Lattice gas on the Cairo pentagonal lattice, with a hard core, V₂, ε_A and ε_B

The infinite Cairo pentagonal lattice has sites (0,0), (4,4) of type A and (1,−3), (−3,−1), (3,1), (−1,3) of type B, repeated with periods (8,0) and (0,8), with metric R² = x² + y². Each site has an occupation n = 0 or 1, and H = Σ V nᵢnⱼ, counting each pair once, with couplings labelled by symmetry class. No two particles may form a pair of class 1. A particle also costs ε_A on type A and ε_B on type B.

class | R² | example | pairs per site
1 | 8 | (5,−1) to (3,1), B–B | 1/3
2 | 10 | (0,0) to (3,1), A–B | 4/3

Bound the least energy per site E₀ at each density θ from 0 to close packing, for (V₂, ε_A, ε_B) = (2, 1, 0), (20, 0, 3), (8, 0, 7) and (1, 0, 0).

With spatial averages θ = ⟨n⟩ and P = ⟨nᵢnⱼ⟩, the energy per site is E = (4/3)V₂P₂ + (1/3)ε_A θ_A + (2/3)ε_B θ_B. An inequality that holds in every state of a small cluster can be averaged over all the cluster's symmetry images. That makes it a linear constraint on these moments in any configuration, periodic or not. Below, a, b, c, … are the values on a cluster's sites, in order, and brackets give the classes of their pairs. Coexisting domains of two structures attain the chord between their points (θ, E). Kanamori's method proves a chord to be E₀ by writing E minus the chord as a sum of nonnegative terms. Overall θ = (θ_A + 2θ_B)/3.

For (2, 1, 0), E = (1/3)θ_A + (8/3)P₂. A search of periodic cells suggests these structures, with moments (θ_A, θ_B, P₂):
I: the empty lattice; (0, 0, 0); θ = 0, E = 0
II: particles only where y ≡ 1 mod 4 (6-site cell); (0, 1/2, 0); θ = 1/3, E = 0
III: particles only at (5,−1), (0,0), (−5,1), (7,3), (1,5), with periods (8,8), (8,−8) (12-site cell); (1/4, 1/2, 0); θ = 5/12, E = 1/12
IV: vacancies only at (5,−1), (0,0), (−5,1), (7,3), (1,5), with periods (8,8), (8,−8) (12-site cell); (3/4, 1/2, 1/4); θ = 7/12, E = 11/12
V: vacancies only where y ≡ 3 mod 4 (6-site cell); (1, 1/2, 1/2); θ = 2/3, E = 5/3

Chord I–II is exact, as E = (1/3)θ_A + (8/3)P₂ ≥ 0.
On the pair a (5,−1), b (3,1) [types BB; excluded], L₁ = ⟨(1−a)(1−b)⟩ = 1 − 2θ_B ≥ 0.
Chord II–III is exact, as E − (θ − 1/3) = (1/3)L₁ + (8/3)P₂ ≥ 0.
On the 5-site cluster a (0,0), b (−1,3), c (1,5), d (4,4), e (3,1) [types ABBAB; bc excluded; ab, cd, de, ea in class 2], one of a ≠ b, b ≠ c, c ≠ d, d ≠ e, e ≠ a must fail. Their failure rates obey 4(1 − θ_A − θ_B + 2P₂) + (1 − 2θ_B) ≥ 1, or L₂ = 2 − 2θ_A − 3θ_B + 4P₂ ≥ 0.
Chord III–IV is exact, as E − (5θ − 2) = (2/3)L₁ + (2/3)L₂ ≥ 0.
On (0,0), (3,1) [types AB; in class 2], L₃ = ⟨(1−a)(1−b)⟩ = 1 − θ_A − θ_B + P₂ ≥ 0.
Chord IV–V is exact, as E − (9θ − 13/3) = (5/3)L₁ + (8/3)L₃ ≥ 0.
Also 2/3 − θ = (1/3)L₁ + (1/3)(1 − θ_A), so V is close-packed.

So at chemical potential μ the ground state has θ = 1/3 for 0 < μ < 1, θ = 5/12 for 1 < μ < 5 and θ = 7/12 for 5 < μ < 9. A linear program at fixed θ also bounds E₀, starting from the range that the one-site moments leave each term alone (Fréchet's inequalities). The table gives its bound at the θ of II, III, IV and V as larger clusters are admitted, and the worst gap there, relative to |E| = 5/3 of V.

θ | 1/3 | 5/12 | 7/12 | 2/3 | gap
each term alone (Fréchet) | 0 | 0 | 0 | 0 | 100%
plus L on ≤ 2 sites | 0 | 1/12 | 11/12 | 5/3 | 0
plus L on ≤ 5 sites | 0 | 1/12 | 11/12 | 5/3 | 0

For (20, 0, 3), E = 2θ_B + (80/3)P₂. The candidates are:
I: θ = 0, E = 0
VI: particles on type A and vacancies on type B; (1, 0, 0); θ = 1/3, E = 0
III: θ = 5/12, E = 1
IV: θ = 7/12, E = 23/3
V: θ = 2/3, E = 43/3

Chord I–VI is exact, as E = 2θ_B + (80/3)P₂ ≥ 0.
Chord VI–III is exact, as E − (12θ − 4) = 2L₂ + (56/3)P₂ ≥ 0.
Chord III–IV is exact, as E − (40θ − 47/3) = (7/3)L₁ + (20/3)L₂ ≥ 0.
Chord IV–V is exact, as E − (80θ − 39) = (37/3)L₁ + (80/3)L₃ ≥ 0.
So θ = 1/3 for 0 < μ < 12, θ = 5/12 for 12 < μ < 40 and θ = 7/12 for 40 < μ < 80. At θ = 2/3 the linear program's bound, with Fréchet's inequalities always kept, drops from 43/3 to 28/3 without L₁. No other single L matters there.

For (8, 0, 7), E = (14/3)θ_B + (32/3)P₂. The candidates are:
I: θ = 0, E = 0
VI: θ = 1/3, E = 0
IV: θ = 7/12, E = 5
V: θ = 2/3, E = 23/3

Chord I–VI is exact, as E = (14/3)θ_B + (32/3)P₂ ≥ 0.
Chord VI–IV is exact, as E − (20θ − 20/3) = 2L₂ + (8/3)L₃ ≥ 0.
Chord IV–V is exact, as E − (32θ − 41/3) = 3L₁ + (32/3)L₃ ≥ 0.
So θ = 1/3 for 0 < μ < 20 and θ = 7/12 for 20 < μ < 32. At θ = 2/3 the linear program's bound drops from 23/3 to 20/3 without L₁. No other single L matters there.

For (1, 0, 0), E = (4/3)P₂. The candidates are:
I: θ = 0, E = 0
III: θ = 5/12, E = 0
IV: θ = 7/12, E = 1/3
V: θ = 2/3, E = 2/3

Chord I–III is exact, as E = (4/3)P₂ ≥ 0.
Chord III–IV is exact, as E − (2θ − 5/6) = (1/6)L₁ + (1/3)L₂ ≥ 0.
Chord IV–V is exact, as E − (4θ − 2) = (2/3)L₁ + (4/3)L₃ ≥ 0.
So θ = 5/12 for 0 < μ < 2 and θ = 7/12 for 2 < μ < 4. At θ = 2/3 the linear program's bound drops from 2/3 to 8/21 without L₁. No other single L matters there.

The searches whose results were kept took 0.4 s.